The Hartree–Fock weight in 2,1,3-benzothiadiazole, from energy moments

2,1,3-Benzothiadiazole, C₆H₄N₂S, has the SMILES c1ccc2nsnc2c1, whose order numbers its heavy atoms. It is held planar, with these (y, z) in Å and their images under y → −y: C1 (0.72, −1.50), C3 (−1.44, −0.33), C4 (−0.72, 0.90), N5 (−1.24, 2.14), S6 (0, 3.15). Hydrogens lie on the outer bisectors, with C–H = 1.09 Å. Ĥ is the Coulomb Hamiltonian of 8 of its 10 valence π electrons (62 electrons in all are frozen) in 8 orbitals: π₂² π₃² π₄² π₅² of Hartree–Fock (RHF) in cc-pVDZ, and the 4 virtual π combinations closest to the STO-3G space. Its rounded integrals define a finite-basis problem, not the continuum one. Energies are in mEh, with totals counted from E(RHF) = −735.951 Eh. The Fock levels are π₂ −485 (21% each on C1 and C2), π₃ −448 (28% each on N5 and N7), π₄ −342 (34% on S6), π₅ −325 (26% each on C3 and C9), π₆ 109 (21% each on N5 and N7), π₇ 251 (23% each on C1 and C2), π₈ 260 (23% each on C3 and C9) and π₉ 450 (18% each on C4 and C8). Percentages are uncertified weights of orbitals on atoms and, below, of vectors in excitations i → a of the RHF determinant (only the largest are listed).

ψ is the lowest of 900 ¹A₁ states (in C₂v), with energy E₀. Bound w = |⟨Φ|ψ⟩|², for the RHF determinant Φ, from its Lanczos coefficients a_k (diagonal) and b_k, which encode its energy moments, and a sharp floor under the second level. Bounds are rounded outwards. Widths are taken from the printed bounds; other table entries, intermediate steps and diagnostics use unrounded values.

As exceptions, (V/D)², the share of the variance and the share of the slack come from the printed numbers.

The second ¹A₁ level (56% π₄ → π₆), rounded down, is β = 163. A verified Cholesky factorization of Ĥ − β plus a rank-one term proves that only ψ lies below it (this step needs the whole matrix, and is not timed below). So w is Φ's whole weight below 163. These are the heaviest excitations in ψ, each with the norm V and mean energy D of its part of ĤΦ, and the first-order weight (V/D)² (all uncertified):
excitation | coupling V | energy D | (V/D)² | weight in ψ
π₃ π₅ → π₆ π₈ | 71 | 810 | 0.0077 | 0.012
π₅² → π₆² | 50 | 554 | 0.0081 | 0.011
π₄ π₅ → π₆ π₇ | 61 | 690 | 0.0078 | 0.0086
π₃² → π₆² | 56 | 692 | 0.0065 | 0.0058
π₂ π₅ → π₆ π₇ | 47 | 852 | 0.0030 | 0.0051

Their V² make up 27% of the variance, b₁² = 250.18². With a₁ = 0, Cantelli's inequality gives w ≥ 163²/(163² + 250.18²) ≈ 0.29. Next, a₂ = 834.08, so the Ritz values are 417.04 ∓ √(417.04² + 250.18²) = −69.29 and 903.37. As E₀ is below the first, averaging (Ĥ − 903.37)² in Φ gives w ≤ (250.18² + 903.37²)/972.66² ≈ 0.929 (Gauss). For the other side, the pivots of the Lanczos matrix minus β start from d₁ = −163, with d₂ = 834.08 − 163 + 250.18²/163 = 1055.1. Closing the chain with a* = β + b₂²/d₂ = 163 + 410.57²/1055.1 = 322.8 makes β an eigenvalue, with the levels −112.1, 163 and 1105.9 (Gauss–Radau) and the lowest eigenvector (1, −0.4480, 0.4230). No spectrum with these moments has less weight below β (Chebyshev–Markov–Stieltjes), so w ≥ 1/(1 + 0.4480² + 0.4230²) ≈ 0.724.

Repeating this for 9 steps (3 ms to find a_k and b_k), the lowest levels also enclose E₀ (Lehmann, Ritz). The last column uses the uncertified w = 0.8915:
k | a_k | b_k | d_k | a* | E₀ ≥ | E₀ ≤ | w ≥ | w ≤ | width/(1 − w)
1 | 0 | 250 | −163 | −221 | −384.0 | 0 | 0.298 | 1 | 6.5
2 | 834 | 411 | 1055 | 323 | −112.1 | −69.2 | 0.724 | 0.929 | 1.9
3 | 1372 | 615 | 1049 | 523 | −87.0 | −78.5 | 0.848 | 0.904 | 0.52
4 | 1666 | 784 | 1143 | 701 | −82.6 | −80.4 | 0.878 | 0.896 | 0.17
5 | 1962 | 866 | 1261 | 758 | −81.50 | −80.91 | 0.8875 | 0.8932 | 0.053
6 | 2057 | 963 | 1299 | 877 | −81.23 | −81.04 | 0.8902 | 0.8923 | 0.019
7 | 2058 | 990 | 1181 | 993 | −81.155 | −81.091 | 0.89104 | 0.89184 | 0.0074
8 | 2261 | 1034 | 1268 | 1007 | −81.131 | −81.108 | 0.89134 | 0.89166 | 0.0029
9 | 2247 | 991 | 1240 | 954 | −81.1216 | −81.1140 | 0.89146 | 0.89159 | 0.0012

At k = 3, 78% of the slack is in the lower bound, whose spectrum puts 0.081 at 163. The true second level has 1.9×10⁻⁵, and the heaviest excited levels have 0.014 at 456 (22% π₄ π₅ → π₆ π₇), 0.0092 at 514 (11% π₃ π₅ → π₆²) and 0.0084 at 580 (9.5% π₄ π₅ → π₇ π₈), uncertified. Lowering β to 41 or −32 would leave w ≥ 0.740 or 0.386. Knowing E₀ = −81.12 would give Eckart's w ≥ 163/244.12 ≈ 0.667, and Gordon's w ≤ 1/(1 + (81.12/250.18)²) ≈ 0.905, and then [0.863, 0.895] at k = 2, [0.8859, 0.8924] at k = 3 and [0.8901, 0.8919] at k = 4.